Ground-state phase diagram of the hard-core lattice gas on the simple cubic lattice

The infinite simple cubic lattice consists of the integer points (x, y, z), with metric R² = x² + y² + z². Each site has an occupation n = 0 or 1, and H = Σ V nᵢnⱼ − Σ μ nᵢ, counting each pair once, with couplings labelled by symmetry class. No two particles may form a pair of class 1, 2 or 3.

class | R² | example | pairs per site
1 | 1 | (0,0,0) to (1,0,0) | 3
2 | 2 | (0,0,0) to (1,1,0) | 6
3 | 3 | (0,0,0) to (1,1,1) | 4
5 | 5 | (0,0,0) to (2,1,0) | 12
6 | 6 | (0,0,0) to (2,1,1) | 12

Bound the ground-state energy per site, E₀, for all real V₅, V₆ and μ.

With spatial averages θ = ⟨n⟩ and P = ⟨nᵢnⱼ⟩, the energy per site is E = −μθ + 12V₅P₅ + 12V₆P₆. An inequality that holds in every state of a small cluster can be averaged over all the cluster's symmetry images. That makes it a linear constraint on these moments in any configuration, periodic or not. Below, a, b, c, … are the values on a cluster's sites, in order, and brackets give the classes of their pairs.

On the cube a (0,0,0), b (1,0,0), c (0,1,0), d (1,1,0), e (0,0,1), f (1,0,1), g (0,1,1), k (1,1,1) [all pairs excluded], only one particle fits, so L₁ = 1 − 8θ ≥ 0.
On the 16-site cluster a (0,0,−1), b (1,0,−1), c (0,1,−1), d (1,1,−1), e (0,−1,0), f (1,−1,0), g (−1,0,0), k (2,0,0), l (−1,1,0), m (2,1,0), o (0,2,0), p (1,2,0), r (0,0,1), s (1,0,1), t (0,1,1), u (1,1,1), add these lines, whose means follow the arrows:
  a + b + c + d + r + s + t + u → 8θ
  −(as + at + br + bu + cr + cu + ds + dt) → −8P₅
  −(am + ap + bl + bo + cf + ck + de + dg + eu + ft + gu + kt + ls + mr + os + pr) − 2(au + bt + cs + dr) → −24P₆
Over 171 allowed states the least sum is 0, so L₂ = θ − P₅ − 3P₆ ≥ 0.
On a (0,0,−1), b (1,0,−1), c (0,1,−1), d (0,−1,0), e (1,−1,0), f (−1,0,0), g (1,0,0), k (2,0,0), l (−1,1,0), m (0,1,0), o (1,1,0), p (0,2,0), r (0,−1,1), s (−1,0,1), t (0,0,1), u (1,0,1), v (0,1,1), w (1,1,1), β (0,0,2), add:
  2(a + d + f) + b + c + e + l + r + s → 12θ
  −(ar + as + bf + bt + cd + ct + dl + ef + em + gl + gs + mr) − 2(ak + ap + au + av + dk + do + dv + dβ + fo + fp + fu + fβ) → −36P₅
  2(kv + oβ + pu) − (bl + br + bv + ce + cs + cu + es + ev + lr + lu + or + os) − 2(aw + dw + fw) → −12P₆
  2(kp + kβ + pβ) − 2(bs + cr + el) → 0, in a further class 7, with R² = 8
Over 223 allowed states the least sum is 0, so L₃ = θ − 3P₅ − P₆ ≥ 0.

These, with the obvious P₅ ≥ 0 and P₆ ≥ 0, enclose a polytope with 5 vertices. As E is linear, its least value at a vertex bounds E₀ from below.

vertex | k with Lₖ = 0 | θ | P₅ | P₆ | E
I | 2, 3 | 0 | 0 | 0 | 0
II | 1, 3 | 1/8 | 1/24 | 0 | (4V₅ − μ)/8
III | 1, 2 | 1/8 | 0 | 1/24 | (4V₆ − μ)/8
IV | 1 | 1/8 | 0 | 0 | −μ/8
V | 1, 2, 3 | 1/8 | 1/32 | 1/32 | (3V₅ + 3V₆ − μ)/8

Periodic structures realize these:
I: the empty lattice.
II: particles only at (0,0,0), with periods (2,0,0), (1,2,0), (1,0,2) (8-site cell, space group I4/mmm).
III: particles only at (0,0,0), with periods (2,0,0), (0,2,0), (1,1,2) (8-site cell, space group I4/mmm).
IV: particles only at (0,0,0), with periods (2,0,0), (0,2,0), (0,0,2) (8-site cell, space group Pm-3m).
V: particles only at (0,0,0), (2,1,0), (2,3,0), (0,2,1), (1,0,2), (3,0,2), (2,2,2), (0,2,3), with periods (4,0,0), (0,4,0), (0,0,4) (64-site cell, space group Pm-3n).

As all 5 are realized, the bound is always exact. A realized vertex is a ground state wherever no adjacent vertex (in brackets) is lower:
I: 4V₅ ≥ μ (II), 4V₆ ≥ μ (III), μ ≤ 0 (IV), 3V₅ + 3V₆ ≥ μ (V).
II: μ ≥ 4V₅ (I), V₅ ≤ 0 (IV), 3V₆ ≥ V₅ (V).
III: μ ≥ 4V₆ (I), V₆ ≤ 0 (IV), 3V₅ ≥ V₆ (V).
IV: μ ≥ 0 (I), V₅ ≥ 0 (II), V₆ ≥ 0 (III).
V: μ ≥ 3V₅ + 3V₆ (I), V₅ ≥ 3V₆ (II), V₆ ≥ 3V₅ (III).

The last table starts from the box in which each moment has its own range, and admits the Lₖ by cluster size. It counts the region's vertices and those that a structure realizes. The searches whose results were kept took 0.5 s, with candidate clusters and inequalities already listed.

inequalities | vertices | realized | relative volume
none | 8 | 1 | 18400
up to 8 sites | 8 | 2 | 2300
up to 16 sites | 4 | 3 | 2.00
up to 19 sites | 5 | 5 | 1.00